The ground-state spin of spins 2 on a pair of butterflies sharing a body site

All 7 sites have spin s = 2. H = Σ J Sᵢ·Sⱼ over 10 bonds:
J = 4 on 1–2, 2–3
J = 1 on 1–4, 1–5, 2–4, 2–5, 2–6, 2–7, 3–6, 3–7
Without diagonalizing, which total spin from 0 to 14 has the least energy E(S)? M is the total Sᶻ.

Bounds are rounded outwards (lower ones down, upper ones up). Differences and the percentage come from the printed bounds.

Lieb–Mattis fails on the loop 1–2–4–1, with its 3 antiferromagnetic bonds. A best collinear state turns 2 down and frustrates 1–4, 1–5, 3–6, 3–7, for an energy −64 + 2×16 = −32 and |M| = 10. Others tie with it at |M| = 2 and 6.

S(A) sums the spins on the sites A, and a ⊗ b → c gives the sizes of two spins and of their sum. In a coupled state Sᵢ acts as gᵢS(A) (projection theorem), with g = 1 at first. Joining A to B adds the energy K times the product S(A)·S(B), where K = Σ J gᵢgⱼ over the bonds between them:
  Align S(1,3) to 4: g = 1/2.
  Align S(4,5,6,7) to 8: g = 1/4.
  S(1,3) with S₂, 4 ⊗ 2 → 2: product (6 − 20 − 6)/2 = −10, K = 2×4×(1/2) = 4, energy −40; g scales by (20 − 10)/6 = 5/3 and −2/3.
  S(1,2,3) with S(4,5,6,7), 2 ⊗ 8 → 6: product (42 − 6 − 72)/2 = −18, K = 4×1×(1/4)×(5/6) + 4×1×(−2/3)×(1/4) = 1/6, energy −3.
So min E ≤ −40 − 3 = −43, with S = 6. A matrix-product state certifies E(6) ≤ −45.307. Any sector with a lower bound above that is out.

Split H − 12.6M into solvable pieces, whose minima add up to a lower bound. M′ is a piece's own M:
  0.8 S₁·S(4,5) − 4.8M′ is least at 2 ⊗ 4 → 5: 0.8×2 − 4.8×5 = −22.4; likewise S₃·S(6,7)
  3.2 S₂·S(1,3) − 3M′ is least at 2 ⊗ 4 → 2: 3.2×(−10) − 3×2 = −38
  0.4 S₂·S(1,4,5,6,7) − 3.6M′ is least at 2 ⊗ 10 → 8: 0.4×(−22) − 3.6×8 = −37.6; likewise S₂·S(3…7)
  0.1 S(1,2,4)² − 0.6M′ is least at spin 2: 0.1×6 − 0.6×2 = −0.6; likewise S(1,2,5)², S(2,3,6)² and S(2,3,7)²
Bonds in several pieces get their full J: 3.2 + 0.4 + 2×0.2 = 4 on 1–2; 0.8 + 0.2 = 1 on 1–4; 2×0.4 + 0.2 = 1 on 2–4 (and bonds equivalent by symmetry). The pieces' fields total 4.8 + 3.6 + 3 + 2×0.6 = 12.6 on 1, 3; 2×3.6 + 3 + 4×0.6 = 12.6 on 2; 4.8 + 2×3.6 + 0.6 = 12.6 on 4, 5, 6, 7. Subtract the squares' s(s+1) terms, 7.2. The sum is −2×22.4 − 38 − 2×37.6 − 4×0.6 − 7.2 = −167.6, so at M = S, E(S) ≥ −167.6 + 12.6S. That reaches −45.307 at S ≈ 9.71, and excludes S ≥ 10.

A moment bound minimizes ⟨H⟩ requiring only ⟨O†O⟩ ≥ 0 for spin polynomials O of a given degree (at degree 3, scalars and vectors on connected sites), and that S² acts as S(S+1) in the moments used. Optimality adds two facts about a sector's lowest state: ⟨[H, Sᵢ·Sⱼ×Sₖ]⟩ = 0, and ⟨[O, [H, O]]⟩ ≥ 0 for O = Σ c Sᵢ·Sⱼ. Certified bounds on E(S) (costs are for S = 6), with a dash where one wasn't run:
S | multiplets | degree 1 (7 moments, <0.1 s) ≥ | degree 2 (61, <0.1 s) ≥ | + optimality (61, <0.1 s) ≥ | + degree 3 (219, 0.4 s) ≥ | trial ≤
0 | 260 | −52.978 | −45.317 | −45.316 | – | −45.175
1 | 735 | −53.517 | −45.400 | −45.392 | −45.192 | –
2 | 1085 | −53.795 | −45.523 | −45.498 | −45.211 | –
3 | 1260 | −53.958 | −45.651 | −45.617 | −45.232 | –
4 | 1260 | −54.001 | −45.766 | −45.730 | −45.262 | −45.081
5 | 1120 | −54.001 | −45.842 | −45.803 | −45.308 | −45.136
6 | 895 | −54.001 | −45.754 | −45.713 | −45.365 | −45.307
7 | 645 | −54.001 | −44.865 | −44.816 | −44.525 | −44.452
8 | 420 | −53.984 | −43.300 | – | – | –
9 | 245 | −53.350 | −41.164 | – | – | –
The spins not listed are already excluded.

Degree 1 removes none; degree 2 removes S = 7, 8 and 9; optimality removes none; degree 3 removes S = 1 to 4. E(6) is enclosed to 0.058 (0.13% of 45.307). The bounds don't decide among S = 0, 5 and 6. The trial energy for S = 0 is 0.132 above that for 6, and E(0) is enclosed to 0.141.

Uncertified mean ⟨Sᶻᵢ⟩ at M = S = 6 in the last relaxation (trial state in brackets): −0.71 (−0.75) on {1,3}, −0.04 (0.01) on {2}, 1.86 (1.87) on {4,5,6,7}. Over all sites they add up to M, apart from rounding.